Local energies for the transverse-field Ising model on a graph of six sites and eleven bonds

The bonds ⟨ij⟩ are 1–2, 2–3, 2–4, 2–5, 2–6, 3–4, 3–5, 3–6, 4–5, 4–6, 5–6. With Pauli matrices, H = Σ J ZᵢZⱼ − Σ h Xᵢ. Enclose the lowest eigenvalue E₀ for
  (a) J = 1; h = 2
  (b) J = −1; h = 3

Bounds are rounded outwards (lower ones down, upper ones up). Percentages come from the rounded numbers as printed.

(a) No off-diagonal element is positive, so by Perron–Frobenius some ground state is nonnegative and has every symmetry. Up to the site permutations (3 4 5 6) and (3 4), and flipping all spins, the amplitudes (with their weights) are ψ₁ on ↑↑↑↑↑↑ (2), ψ₂ on ↓↑↑↑↑↑ (2), ψ₃ on ↑↓↑↑↑↑ (2), ψ₄ on ↑↑↓↑↑↑ (8), ψ₅ on ↓↓↑↑↑↑ (2), ψ₆ on ↓↑↓↑↑↑ (8), ψ₇ on ↑↓↓↑↑↑ (8), ψ₈ on ↑↑↓↓↑↑ (12), ψ₉ on ↓↓↓↑↑↑ (8), ψ₁₀ on ↓↑↓↓↑↑ (12). The weight w counts the configurations that share an amplitude. H is symmetric for the squared norm Σ wψ², and ⟨H⟩ = Σ wψ(Hψ)/Σ wψ². On the amplitudes, H acts as
  (Hψ)₁ = 11ψ₁ − 2ψ₂ − 2ψ₃ − 8ψ₄
  (Hψ)₂ = −2ψ₁ + 9ψ₂ − 2ψ₅ − 8ψ₆
  (Hψ)₃ = −2ψ₁ + ψ₃ − 2ψ₅ − 8ψ₇
  (Hψ)₄ = −2ψ₁ + 3ψ₄ − 2ψ₆ − 2ψ₇ − 6ψ₈
  (Hψ)₅ = −2ψ₂ − 2ψ₃ + 3ψ₅ − 8ψ₉
  (Hψ)₆ = −2ψ₂ − 2ψ₄ + ψ₆ − 2ψ₉ − 6ψ₁₀
  (Hψ)₇ = −2ψ₃ − 2ψ₄ − 3ψ₇ − 2ψ₉ − 6ψ₁₀
  (Hψ)₈ = −4ψ₄ − ψ₈ − 4ψ₉ − 4ψ₁₀
  (Hψ)₉ = −2ψ₅ − 2ψ₆ − 2ψ₇ − 6ψ₈ − ψ₉
  (Hψ)₁₀ = −4ψ₆ − 4ψ₇ − 4ψ₈ − 3ψ₁₀
The row sums are −1, −3, −11, −9, −9, −11, −15, −13, −13, −15, so E₀ ≥ −15 (Gershgorin).

For any positive ψ, the lowest level is a weighted average of the entry-by-entry ratios Hψ/ψ, as the overlap of ψ with that nonnegative ground state shows. So the least ratio is a lower bound (Barta), while ⟨H⟩ is an upper bound. ψ = (2, 2, 4, 3, 3, 4, 5, 4, 4, 5) gives Hψ = (−14, −24, −46, −37, −35, −44, −67, −52, −52, −67), with ratios of about −7, −12, −11.5, −12.33, −11.67, −11, −13.4, −13, −13, −13.4. The least gives E₀ ≥ −67/5 = −13.4, and ⟨H⟩ = (−56 − 96 − 368 − 888 − 210 − 1408 − 2680 − 2496 − 1664 − 4020)/(8 + 8 + 32 + 72 + 18 + 128 + 200 + 192 + 128 + 300) = −6943/543 ≤ −12.7863.

ψ = (4, 5, 9, 7, 7, 9, 13, 10, 10, 13) gives Hψ = (−40, −49, −117, −91, −87, −113, −169, −130, −128, −167), with ratios of about −10, −9.8, −13, −13, −12.43, −12.56, −13, −13, −12.8, −12.85. The least gives E₀ ≥ −13, and ⟨H⟩ = (−320 − 490 − 2106 − 5096 − 1218 − 8136 − 17576 − 15600 − 10240 − 26052)/(32 + 50 + 162 + 392 + 98 + 648 + 1352 + 1200 + 800 + 2028) ≤ −12.8414.

Hence −13 ≤ E₀ ≤ −12.8414, a gap of 1.6% of the trial energy's depth below the best unsymmetrized configuration (at −3). Numerically (uncertified) E₀ ≈ −12.8495, so the lower bound has 95% of the slack.

(b) Now
  (Hψ)₁ = −11ψ₁ − 3ψ₂ − 3ψ₃ − 12ψ₄
  (Hψ)₂ = −3ψ₁ − 9ψ₂ − 3ψ₅ − 12ψ₆
  (Hψ)₃ = −3ψ₁ − ψ₃ − 3ψ₅ − 12ψ₇
  (Hψ)₄ = −3ψ₁ − 3ψ₄ − 3ψ₆ − 3ψ₇ − 9ψ₈
  (Hψ)₅ = −3ψ₂ − 3ψ₃ − 3ψ₅ − 12ψ₉
  (Hψ)₆ = −3ψ₂ − 3ψ₄ − ψ₆ − 3ψ₉ − 9ψ₁₀
  (Hψ)₇ = −3ψ₃ − 3ψ₄ + 3ψ₇ − 3ψ₉ − 9ψ₁₀
  (Hψ)₈ = −6ψ₄ + ψ₈ − 6ψ₉ − 6ψ₁₀
  (Hψ)₉ = −3ψ₅ − 3ψ₆ − 3ψ₇ − 9ψ₈ + ψ₉
  (Hψ)₁₀ = −6ψ₆ − 6ψ₇ − 6ψ₈ + 3ψ₁₀
The row sums are −29, −27, −19, −21, −21, −19, −15, −17, −17, −15, so E₀ ≥ −29.

ψ = (6, 6, 3, 3, 3, 3, 2, 2, 2, 2) gives Hψ = (−129, −117, −54, −60, −60, −54, −36, −40, −40, −36), with ratios −21.5, −19.5, −18, −20, −20, −18, −18, −20, −20, −18. The least gives E₀ ≥ −43/2 = −21.5, and ⟨H⟩ = (−1548 − 1404 − 324 − 1440 − 360 − 1296 − 576 − 960 − 640 − 864)/(72 + 72 + 18 + 72 + 18 + 72 + 32 + 48 + 32 + 48) = −2353/121 ≤ −19.4462.

ψ = (20, 17, 8, 9, 9, 8, 5, 6, 6, 5) gives Hψ = (−403, −336, −155, −180, −174, −149, −99, −114, −114, −99), with ratios of about −20.15, −19.76, −19.375, −20, −19.33, −18.625, −19.8, −19, −19, −19.8. The least gives E₀ ≥ −20.15, and ⟨H⟩ = (−16120 − 11424 − 2480 − 12960 − 3132 − 9536 − 3960 − 8208 − 5472 − 5940)/(800 + 578 + 128 + 648 + 162 + 512 + 200 + 432 + 288 + 300) = −4952/253 ≤ −19.5731.

Hence −20.15 ≤ E₀ ≤ −19.5731, a gap of 6.7% of the trial energy's depth below the best unsymmetrized configuration (at −11). Numerically E₀ ≈ −19.5984, so the lower bound has 96% of the slack.